A Delsarte–Yudin test of the axes through an eigenspace embedding of the Coxeter graph as a ground state of 1/r⁴ on ℝP⁷

N = 28 undirected axes in ℝ⁸ act as classical particles. Two at an angle θ have the distance r = sin θ. The energy E sums 1/r⁴ over all 378 pairs, and E₀ is its minimum. The candidate is the axes through the vertices of the Coxeter graph, which is distance-regular with intersection array {3, 2, 2, 1; 1, 1, 1, 2}, projected on the eigenspace 2 of its adjacency matrix and normalized.

Bounds are rounded outwards (lower ones down, upper ones up). Unlike other decimals, differences from a bound (also as percentages) use its printed value, and shares of the slack are rounded so that they add up.

A vertex has 3, 6, 12, 6 others at graph distances 1, 2, 3, 4. The eigenvalue equation for the inner products t_i at distance i reads 3t₁ = 2, 1 + 2t₂ = 2t₁, t₁ + 2t₃ = 2t₂, t₂ + t₃ + t₄ = 2t₃, so they are 2/3, 1/6, −1/6, −1/3. Their squares sum to 7/2 over all vertices, which confirms the dimension 28/(7/2) = 8. For axes these inner products are squared.

With t = cos²θ, a pair has f(t) = 1/(1 − t)². The zonal polynomials of ℝP⁷ are P₁ = (8t − 1)/7, P₂ = (40t² − 20t + 1)/21, P₃ = (896t³ − 840t² + 180t − 5)/231, P₄ = (3840t⁴ − 5376t³ + 2240t² − 280t + 5)/429, P₅ = (22528t⁵ − 42240t⁴ + 26880t³ − 6720t² + 560t − 7)/1001, … Decimals are calculated from unrounded values, and then rounded.
t | partners n | f | P₁ | P₂ | P₃ | P₄ | P₅
1/36 | 18 | 1296/1225 | −1/9 | 11/486 | −131/48114 | −2542/938223 | 33082/8444007
1/9 | 6 | 81/64 | −1/63 | −59/1701 | 4271/168399 | −1043/85293 | 0.0030721
4/9 | 3 | 81/25 | 23/63 | 1/1701 | −8941/168399 | 1943/938223 | 0.016831
So E/N = ½ Σ n f = 285039/15680. The candidate's structure factors S_k = 1 + Σ n P_k are S₁ = 0, S₂ = 227/189, S₃ = 841/891, S₄ = 92162/104247, S₅ = 1.1394, so it's a 1-design. Any configuration's S_k are sums of squares, and for h = Σ c_k P_k,
2E/N = 28c₀ − h(1) + Σ n (f − h) + Σ_(k≥1) c_k S_k.
A bound needs h ≤ f and c₁, c₂, … ≥ 0.

Interpolating f at its own 1/36, 1/36, 1/9, 1/9, 4/9, 4/9 gives Newton coefficients 1296/1225, 93312/42875, 649539/171500, 5.7672, 14.719, 34.304, and h = 1.5334 + 6.1208 P₁ + 10.801 P₂ + 10.783 P₃ + 6.0623 P₄ + 1.5242 P₅. It proves E₀/N ≥ 3.05, and misses the candidate by (c₂S₂ + c₃S₃ + c₄S₄ + c₅S₅)/2 ≈ 15.1.

With S₁ = 0 the 27 partners have the mean t = 5/54, so Jensen's inequality suggests a tangent there. At t = 5/54, f = 2916/2401 and f′ = 314928/117649, so the tangent is h = 21870/16807 + (39366/16807) P₁. The slack f − h = (2916/117649)(t − 5/54)²(157 − 108t)/(1 − t)² is nonnegative on [0, 1). Hence E₀/N ≥ (28c₀ − h(1))/2 = (28 × 21870/16807 − 8748/2401)/2, and
16.39 ≤ E₀/N ≤ 18.18.

These bounds differ by 1.79, which is 52% of the 3.42 saved over random positions. Of the slack, 8.6% comes from t = 1/36, 0.2% from t = 1/9 and 91.2% from t = 4/9. The candidate is not a ground state: numerical descent reaches a verified E/N ≤ 16.47, which is below the candidate's E/N by 1.71, or 96% of the gap. So 16.39 ≤ E₀/N ≤ 16.47.